Josephson array with an opposing second harmonic on the honeycomb bilayer: moment bootstrap

On the infinite honeycomb bilayer (one layer directly above the other), each site has a phase θ and an integer charge n = −i∂/∂θ. A site has 3 in-plane bonds and 1 interlayer bond. With θ_ij = θ_i − θ_j,
H = ½ Σ n_i² − (1/3) Σ_in-plane cos θ_ij + (1/6) Σ_in-plane cos 2θ_ij − (1/3) Σ_interlayer cos θ_ij + (1/6) Σ_interlayer cos 2θ_ij.
Bound the ground-state energy per site, e.

Bounds and proved ranges are rounded outwards (lower ends down, upper ends up). Gaps come from the rounded bounds.

A first lower bound is an uncertainty relation. Let C + iS = (1/3) Σ_in-plane exp i(θ − θ_j) + (1/3) exp i(θ − θ_interlayer) around a site, so that C² + S² ≤ 16/9. For A = n − i(1/2)S, A†A ≥ 0 reads n² ≥ ½C − ¼S². Bounding each cos 2θ_ij by ±1, a site's energy is at least ½n² − ½C − 1/3 ≥ (1/8)C² − ¼C − 5/9, so e ≥ −49/72.

Trial states give the upper bounds −0.1346 from a mean-field product with |⟨exp iθ⟩| = 0.69; −0.1414 from a product of clusters of 4 sites.

The bootstrap works with the moments of a large periodic lattice's ground state, which stays a ground state when averaged over the space group, complex conjugation, the global phase and (θ, n) → (−θ, −n). Let 1 be a neighbour of site 0 across an in-plane bond and 2 be a neighbour across an interlayer bond, with a prime for another such neighbour, and average over the choices. Products are Weyl-ordered. Then
e = ½⟨n²⟩ − ½⟨cos(θ₀ − θ₁)⟩ − (1/6)⟨cos(θ₀ − θ₂)⟩ + ¼⟨cos(2θ₀ − 2θ₁)⟩ + (1/12)⟨cos(2θ₀ − 2θ₂)⟩.
Minimizing this under constraints that the ground state obeys gives a lower bound. For any operators O, the matrix ⟨O†O′⟩ is positive (positivity), and ⟨[H, O]⟩ = 0 (stationarity). As no O can lower the energy, the matrix G(O, O′) = ½⟨O†[H, O′] + O′†[H, O]⟩ is positive too (stability). For example,
⟨[H, n₀ exp i(θ₀ − θ₁)]⟩ = −1/6 + (1/6)⟨cos(θ₀ − θ₁)⟩ − (1/3)⟨cos(θ₁ − θ₁′)⟩ − (1/6)⟨cos(θ₁ − θ₂)⟩ − ⟨n₀n₁ cos(θ₀ − θ₁)⟩ + ⟨n₀² cos(θ₀ − θ₁)⟩ + (1/6)⟨cos(2θ₀ − 2θ₁)⟩ − (1/6)⟨cos(3θ₀ − 3θ₁)⟩ + (1/3)⟨cos(θ₀ + θ₁ − 2θ₁′)⟩ + (1/6)⟨cos(θ₀ + θ₁ − 2θ₂)⟩ + (1/3)⟨cos(2θ₀ − θ₁ − θ₁′)⟩ + (1/6)⟨cos(2θ₀ − θ₁ − θ₂)⟩ − (1/3)⟨cos(3θ₀ − θ₁ − 2θ₁′)⟩ − (1/6)⟨cos(3θ₀ − θ₁ − 2θ₂)⟩ = 0
⟨[H, n₀ exp i(θ₀ − θ₂)]⟩ = −1/6 + (1/6)⟨cos(θ₀ − θ₂)⟩ − ½⟨cos(θ₁ − θ₂)⟩ − ⟨n₀n₂ cos(θ₀ − θ₂)⟩ + ⟨n₀² cos(θ₀ − θ₂)⟩ + (1/6)⟨cos(2θ₀ − 2θ₂)⟩ − (1/6)⟨cos(3θ₀ − 3θ₂)⟩ + ½⟨cos(θ₀ − 2θ₁ + θ₂)⟩ + ½⟨cos(2θ₀ − θ₁ − θ₂)⟩ − ½⟨cos(3θ₀ − 2θ₁ − θ₂)⟩ = 0
G(n, n) = ½⟨cos(θ₀ − θ₁)⟩ + (1/6)⟨cos(θ₀ − θ₂)⟩ − ⟨cos(2θ₀ − 2θ₁)⟩ − (1/3)⟨cos(2θ₀ − 2θ₂)⟩
G(exp(iθ), exp(iθ)) = 1/2
G(n exp(iθ), n exp(iθ)) = 1/8 + (3/2)⟨n²⟩ + ½⟨cos(θ₀ − θ₁)⟩ + (1/6)⟨cos(θ₀ − θ₂)⟩ − ⟨cos(2θ₀ − 2θ₁)⟩ − (1/3)⟨cos(2θ₀ − 2θ₂)⟩
G(exp(iθ), n exp(iθ)) = 1/4 + ⟨n²⟩

The first rung is positivity for the operators 1, n₀, and n_j and exp ±iθ_0j for the 4 neighbours j of site 0. Later rungs add stationarity and stability, which grow with the moments in use, and these groups of operators (not counting any that the first rung has):
phases (58 operators): exp iθ, exp 2iθ within three steps
far (33 operators): n and exp iθ_ij on bonds with an end within one step
two-step (30 operators): exp iθ_ik for two-step paths ijk that contain site 0
doubles (44 operators): exp 2iθ_ij on bonds at site 0, and exp ±i(θ_ji + θ_jk) for paths ijk that contain site 0
kicks (26 operators): exp iθ_i times 1, n_i, n_j or exp iθ_ij on the same bonds
currents (16 operators): n_i exp ±iθ_ij there
Each dual certificate is checked in interval arithmetic. Its residual is controlled by a priori bounds from ⟨n²⟩ ≤ 2.1, which holds because e is at most the energy of n = 0.

Each row keeps the earlier constraints. Where there was a choice, the first column shows the gap that each candidate would leave, and the best was taken. Gaps to −0.1414 are relative to the best trial state's gain over the state n = 0, which is 0.1414.
gap if added | added | moments | largest matrix | e ≥ | gap | seconds (other candidates excluded)
– | first rung | 13 | 14 | −0.4572 | 223% | 0.01
phases 223%, far 221%, two-step 214%, doubles 65%, kicks 57%, currents 62%, stationarity 223%, stability 223% | kicks | 40 | 26 | −0.2224 | 57% | 0.03
phases 48%, far 56%, two-step 54%, doubles 57%, currents 56%, stationarity 51%, stability 55% | phases | 96 | 50 | −0.2097 | 48% | 0.07
far 48%, two-step 48%, doubles 48%, currents 48%, stationarity 44%, stability 47% | stationarity | 96 | 50 | −0.2038 | 44% | 0.06
far 44%, two-step 44%, doubles 44%, currents 44%, stability 44% | two-step | 125 | 50 | −0.2032 | 44% | 0.1
far 43%, doubles 44%, currents 41%, stability 43% | currents | 136 | 60 | −0.1992 | 41% | 0.1
far 40%, doubles 33%, stability 38% | doubles | 263 | 104 | −0.1882 | 33% | 0.3
far 32%, stability 28% | stability | 839 | 104 | −0.1812 | 28% | 2
– | far | 1087 | 137 | −0.1801 | 27% | 4
The last rung has 74 stationarity equations. Its gap is 38% without doubles, 35% without currents, 32% without stability, 30% without stationarity, 29% without two-step, 28% without far, 28% without phases and 28% without kicks.

Some optimal moments of the first and last rungs follow. They are uncertified, and quantities at an optimum use their unrounded values. Extremizing a moment on the last rung, with the energy held below the best trial state's, proves a range for it. A dash marks a first-rung moment that isn't in e.
moment | first rung | last rung | proved range
⟨n²⟩ | 0.06 | 0.29 | 0.16 to 0.44
⟨cos(θ₀ − θ₁)⟩ | 0.36 | 0.51 | 0.32 to 0.58
⟨cos(θ₀ − θ₂)⟩ | 0.36 | 0.51 | 0.16 to 0.61
⟨n₀n₁⟩ | – | −0.06 | −0.18 to 0.05
⟨cos(2θ₀ − 2θ₁)⟩ | −0.74 | 0.04 | −0.10 to 0.09
At the last optimum, G(exp(iθ), n exp(iθ))² ≤ G(exp(iθ), exp(iθ)) G(n exp(iθ), n exp(iθ)) reads 0.544² ≤ 0.500 × 0.857. In all, −0.1801 ≤ e ≤ −0.1414. Fitted to the last rung's moments, the operator A ≈ n₀ − 0.3i Σ_in-plane sin θ_0j − 0.3i Σ_interlayer sin θ_0j + 0.11i Σ_in-plane sin 2θ_0j + 0.11i Σ_interlayer sin 2θ_0j has ⟨A†A⟩ = 0.0078 before rounding, against 0.29 for its first term alone, so its square is a nearly tight constraint.

With kicks, phases, stationarity, two-step and currents added, at other Josephson couplings:
factor | e ≥ | trial state's e | ⟨n²⟩
1/4 | −0.0109 | −0.0036 | 0.001 to 0.11
1/2 | −0.054 | −0.017 | 0.008 to 0.31
2 | −0.551 | −0.480 | 0.29 to 0.66
4 | −1.320 | −1.224 | 0.41 to 0.93